Density-matrix bounds for singlet ZnSi as its bond stretches, (6e, 8o)

The bond length is set to r = 2, 2.35, 2.8, 3.4, 4, 4.7 and 5.9 Å. At each point H is the Coulomb Hamiltonian of 6 electrons in the 8 natural orbitals of a ¹A₂ CASSCF/def2-SVP solution, with 19 inner orbitals (10 a₁, 1 a₂, 4 b₁, 4 b₂) kept full. This finite model is defined by its integrals in double precision, and its lower bounds say nothing about the continuum.

Orbitals at 2.35 Å (C2v labels; main atomic weights; outer means beyond the valence shells):
1 (a₁): σ; Si 3s 71%, Zn 4s 23%
2 (a₁): nonbonding σ; Zn 4s 46%, Si 3p 27%
3 (b₁), 4 (b₂): Si 3pπ
5 (a₁): σ*; Si 3p 59%, Zn 4s 26%
6 (b₁), 7 (b₂): Zn 4pπ
8 (a₁): outer Si dδ

E(r) is H's lowest singlet eigenvalue, in millihartree (mEh) from −2066.253 hartree. The correlation energy will mean its depth below Φ, the closed-shell determinant of these orbitals with most weight in that state (or the lowest, where none has any). How do the lower bounds hold up along this path, and what do they prove about its shape?

Energy bounds are rounded outwards (lower ones down, upper ones up). The gaps and percentages that follow come from the printed numbers.

⟨H⟩ is linear in the one- and two-electron density matrices (the moments), so its minimum under conditions that every state obeys is a lower bound, here certified in interval arithmetic. The minimizing moments are called the optimum. With annihilators a, occupations n = a†a and their total N, ⟨B†B⟩ ≥ 0 for any linear combination B of monomials aa (D), a†a† (Q) or a†a (G). For aaa (T1) or a†aa (T2), the three-electron terms cancel in ⟨B†B + BB†⟩ ≥ 0. The moments are spin-invariant, and obey the sum rules ⟨X(N − 6)⟩ = ⟨XS_z⟩ = 0 for X = 1 or a†a.

Full CI gives the trial state Ψ (¹A₂), which is numerically exact, so the gaps below are the lower bounds' own slack.
r | natural occupations | weight of Φ | correlation energy | E ≤
2 Å | 1.97 1.87 0.99 0.99 0.10 0.03 0.03 0.02 | < 0.01 | 87.7 | −49.637
2.35 Å | 1.97 1.88 0.99 0.99 0.10 0.03 0.03 0.02 | < 0.01 | 84.1 | −84.216
2.8 Å | 1.96 1.91 0.99 0.99 0.05 0.03 0.03 0.02 | < 0.01 | 76.3 | −80.394
3.4 Å | 1.95 1.93 1.00 1.00 0.04 0.04 0.03 0.02 | < 0.01 | 75.3 | −75.394
4 Å | 1.94 1.93 1.00 1.00 0.04 0.04 0.03 0.02 | < 0.01 | 76.4 | −74.324
4.7 Å | 1.94 1.92 1.00 1.00 0.04 0.04 0.04 0.02 | < 0.01 | 76.7 | −73.988
5.9 Å | 1.94 1.92 1.00 1.00 0.04 0.04 0.04 0.02 | < 0.01 | 76.8 | −73.911
At every point, Φ is a poor reference. It may lie well above the Hartree–Fock determinant, which would make the relative gaps there look smaller.

Lower bounds, with each gap as a share of the correlation energy:
r | DQ | DQG | DQG+T1 | DQG+T1+T2
2 Å | −348 (340%) | −72.7 (26%) | −65.78 (18%) | −51.546 (2.2%)
2.35 Å | −371 (341%) | −106.9 (27%) | −100.08 (19%) | −85.964 (2.1%)
2.8 Å | −379 (391%) | −100.32 (26%) | −93.79 (18%) | −81.579 (1.6%)
3.4 Å | −450 (497%) | −86.94 (15%) | −81.22 (7.7%) | −75.603 (0.28%)
4 Å | −495 (551%) | −83.09 (11%) | −77.41 (4.0%) | −74.368 (0.058%)
4.7 Å | −546 (615%) | −82.16 (11%) | −76.40 (3.1%) | −73.999 (0.014%)
5.9 Å | −619 (710%) | −81.96 (10%) | −76.13 (2.9%) | −73.914 (0.0039%)
mean seconds | 0.1 | 0.2 | 0.4 | 2.6

Next is the DQG optimum, uncertified. An eigenvalue is the least value of a condition's mean square over B with coefficients of norm 1 (– if above −10⁻⁵). At 2 Å, 2.35 Å, 2.8 Å and 3.4 Å another singlet is so close that the optimum may resemble a mixture of states.
r | DQG gap | largest difference from Ψ's occupations | T1 eigenvalue | T2 eigenvalue | gap closed by T1
2 Å | 23.063 | 0.040 | −0.023 | −0.034 | 30%
2.35 Å | 22.684 | 0.056 | −0.023 | −0.037 | 30%
2.8 Å | 19.926 | 0.051 | −0.028 | −0.037 | 33%
3.4 Å | 11.546 | 0.036 | −0.015 | −0.027 | 50%
4 Å | 8.766 | 0.030 | −0.014 | −0.025 | 65%
4.7 Å | 8.172 | 0.029 | −0.013 | −0.025 | 70%
5.9 Å | 8.049 | 0.029 | −0.013 | −0.024 | 72%

At 2 Å, where the DQG gap is largest in mEh, Ψ has the leading weights |22110000⟩ 0.903, |20112000⟩ 0.038, |12110001⟩ 0.010 (digits are occupations of that point's natural orbitals, in order). The DQG optimum violates T2, for example on orbitals 1 [σ], 2 [mixed σ] and 8 [outer Si dδ]. Take B₁ = a†₁↓a₈↓a₂↑ and B₂ = a†₂↓a₈↓a₁↑ (braces are anticommutators).
rounded mean of | Ψ | DQG
{B₁†, B₁} = (1−n₁↓)n₂↑n₈↓ + n₁↓(1−n₂↑)(1−n₈↓) = n₁↓ − n₁↓n₂↑ − n₁↓n₈↓ + n₂↑n₈↓ | 0.059 | 0.062
{B₂†, B₂} = n₁↑(1−n₂↓)n₈↓ + (1−n₁↑)n₂↓(1−n₈↓) | 0.005 | 0.000
{B₁†, B₂} = −[n₈↓ + (1−n₈↓)]a†₂↑a†₂↓a₁↓a₁↑ = −a†₂↑a†₂↓a₁↓a₁↑ | −0.009 | −0.016
In the last column B₂ has a mean square of about zero, which by Cauchy–Schwarz leaves no room for such a cross term. For B = B₁ + 3B₂, ⟨B†B + BB†⟩ = 0.062 + 9×0.000 − 6×0.016 = −0.034, against 0.050 in Ψ. Alone, this 2×2 block gives E ≥ −72.1, closing 2.6% of the gap.

That optimum also violates T1, for example on orbitals 3, 4 [Si 3pπ] and 6, 7 [Zn 4pπ]. Take B₁ = a₇↓a₆↑a₄↑ and B₂ = a₄↓a₄↑a₃↑.
rounded mean of | Ψ | DQG
{B₁†, B₁} = n₄↑n₆↑n₇↓ + (1−n₄↑)(1−n₆↑)(1−n₇↓) = 1 − n₄↑ − n₆↑ − n₇↓ + n₄↑n₆↑ + n₄↑n₇↓ + n₆↑n₇↓ | 0.4868 | 0.4898
{B₂†, B₂} = n₃↑n₄↑n₄↓ + (1−n₃↑)(1−n₄↑)(1−n₄↓) | 0.0125 | 0.0021
{B₁†, B₂} = −[n₄↑ + (1−n₄↑)]a†₆↑a†₇↓a₄↓a₃↑ = −a†₆↑a†₇↓a₄↓a₃↑ | −0.0344 | −0.0472
In the last column the cross term's size exceeds the Cauchy–Schwarz limit √(0.4898×0.0021) = 0.0321. For B = B₁ + 8B₂, ⟨B†B + BB†⟩ = 0.4898 + 64×0.0021 − 16×0.0472 = −0.1310, against 0.7364 in Ψ. Alone, this 2×2 block gains next to nothing.

At 2.35 Å, Ψ has the leading weights |22110000⟩ 0.906, |20112000⟩ 0.036, |12110001⟩ 0.011. The DQG optimum violates T2, for example on orbitals 1 [σ], 2 [nonbonding σ] and 5 [σ*]. Take B₁ = a†₅↓a₂↑a₁↑ and B₂ = a†₁↓a₅↑a₂↑.
rounded mean of | Ψ | DQG
{B₁†, B₁} = n₁↑n₂↑(1−n₅↓) + (1−n₁↑)(1−n₂↑)n₅↓ = n₅↓ + n₁↑n₂↑ − n₁↑n₅↓ − n₂↑n₅↓ | 0.918 | 0.906
{B₂†, B₂} = (1−n₁↓)n₂↑n₅↑ + n₁↓(1−n₂↑)(1−n₅↑) | 0.013 | 0.001
{B₁†, B₂} = [n₂↑ + (1−n₂↑)]a†₁↑a†₁↓a₅↓a₅↑ = a†₁↑a†₁↓a₅↓a₅↑ | −0.042 | −0.088
In the last column the cross term's size exceeds the Cauchy–Schwarz limit √(0.906×0.001) = 0.030. For B = B₁ + 7B₂, ⟨B†B + BB†⟩ = 0.906 + 49×0.001 − 14×0.088 = −0.277, against 0.967 in Ψ. Alone, this 2×2 block gives E ≥ −106.7, closing 0.9% of the gap.

That optimum also violates T1, for example on orbitals 2 [nonbonding σ], 5 [σ*] and 6, 7 [Zn 4pπ]. Take B₁ = a₇↓a₇↑a₂↑, B₂ = a₆↓a₆↑a₂↑ and B₃ = a₅↓a₅↑a₂↑.
rounded mean of | Ψ | DQG
{B₁†, B₁} = n₂↑n₇↑n₇↓ + (1−n₂↑)(1−n₇↑)(1−n₇↓) = 1 − n₂↑ − n₇↑ − n₇↓ + n₂↑n₇↑ + n₂↑n₇↓ + n₇↑n₇↓ | 0.050 | 0.057
{B₂†, B₂} = n₂↑n₆↑n₆↓ + (1−n₂↑)(1−n₆↑)(1−n₆↓) | 0.050 | 0.057
{B₃†, B₃} = n₂↑n₅↑n₅↓ + (1−n₂↑)(1−n₅↑)(1−n₅↓) | 0.017 | 0.009
{B₁†, B₂} = [n₂↑ + (1−n₂↑)]a†₇↑a†₇↓a₆↓a₆↑ = a†₇↑a†₇↓a₆↓a₆↑ | 0.005 | 0.010
{B₁†, B₃} = [n₂↑ + (1−n₂↑)]a†₇↑a†₇↓a₅↓a₅↑ = a†₇↑a†₇↓a₅↓a₅↑ | 0.013 | 0.023
{B₂†, B₃} = [n₂↑ + (1−n₂↑)]a†₆↑a†₆↓a₅↓a₅↑ = a†₆↑a†₆↓a₅↓a₅↑ | 0.013 | 0.023
For B = B₁ + B₂ − 3B₃, the last column gives ⟨B†B + BB†⟩ = 0.057 + 0.057 + 9×0.009 + 2×0.010 − 6×0.023 − 6×0.023 = −0.061, against 0.107 in Ψ. Alone, this 3×3 block gains next to nothing.

At 5.9 Å, Ψ has the leading weights |22110000⟩ 0.925, |12110001⟩ 0.019, |20112000⟩ 0.018. The DQG optimum violates T2, for example on orbitals 1 [Si 3sσ], 3 [Si 3pπ] and 8 [outer Si dδ]. Take B₁ = a†₃↓a₃↑a₁↑ and B₂ = a†₁↓a₈↑a₁↑.
rounded mean of | Ψ | DQG
{B₁†, B₁} = n₁↑n₃↑(1−n₃↓) + (1−n₁↑)(1−n₃↑)n₃↓ = n₃↓ + n₁↑n₃↑ − n₁↑n₃↓ − n₃↑n₃↓ | 0.493 | 0.491
{B₂†, B₂} = n₁↑(1−n₁↓)n₈↑ + (1−n₁↑)n₁↓(1−n₈↑) | 0.013 | 0.002
{B₁†, B₂} = −[n₁↑ + (1−n₁↑)]a†₁↓a†₃↑a₈↑a₃↓ = −a†₁↓a†₃↑a₈↑a₃↓ | 0.058 | 0.064
In the last column the cross term's size exceeds the Cauchy–Schwarz limit √(0.491×0.002) = 0.031. For B = B₁ − 5B₂, ⟨B†B + BB†⟩ = 0.491 + 25×0.002 − 10×0.064 = −0.099, against 0.238 in Ψ. Alone, this 2×2 block, the better of two tried, gives E ≥ −80.07, closing 23% of the gap.

One point's lower bound and another's upper bound enclose E(5.9 Å) − E(2.35 Å), which the trial energies put at 10.305.
conditions | at least | at most | width over that
DQG | −81.96 − (−84.216) = 2.256 | −73.911 − (−106.9) = 32.989 | 298%
DQG+T1 | −76.13 − (−84.216) = 8.086 | −73.911 − (−100.08) = 26.169 | 175%
DQG+T1+T2 | −73.914 − (−84.216) = 10.302 | −73.911 − (−85.964) = 12.053 | 17%
DQG+T1+T2 proves that 2.35 Å is the lowest of these points in this orbital space, whereas DQG+T1 cannot rule out 2.8 Å.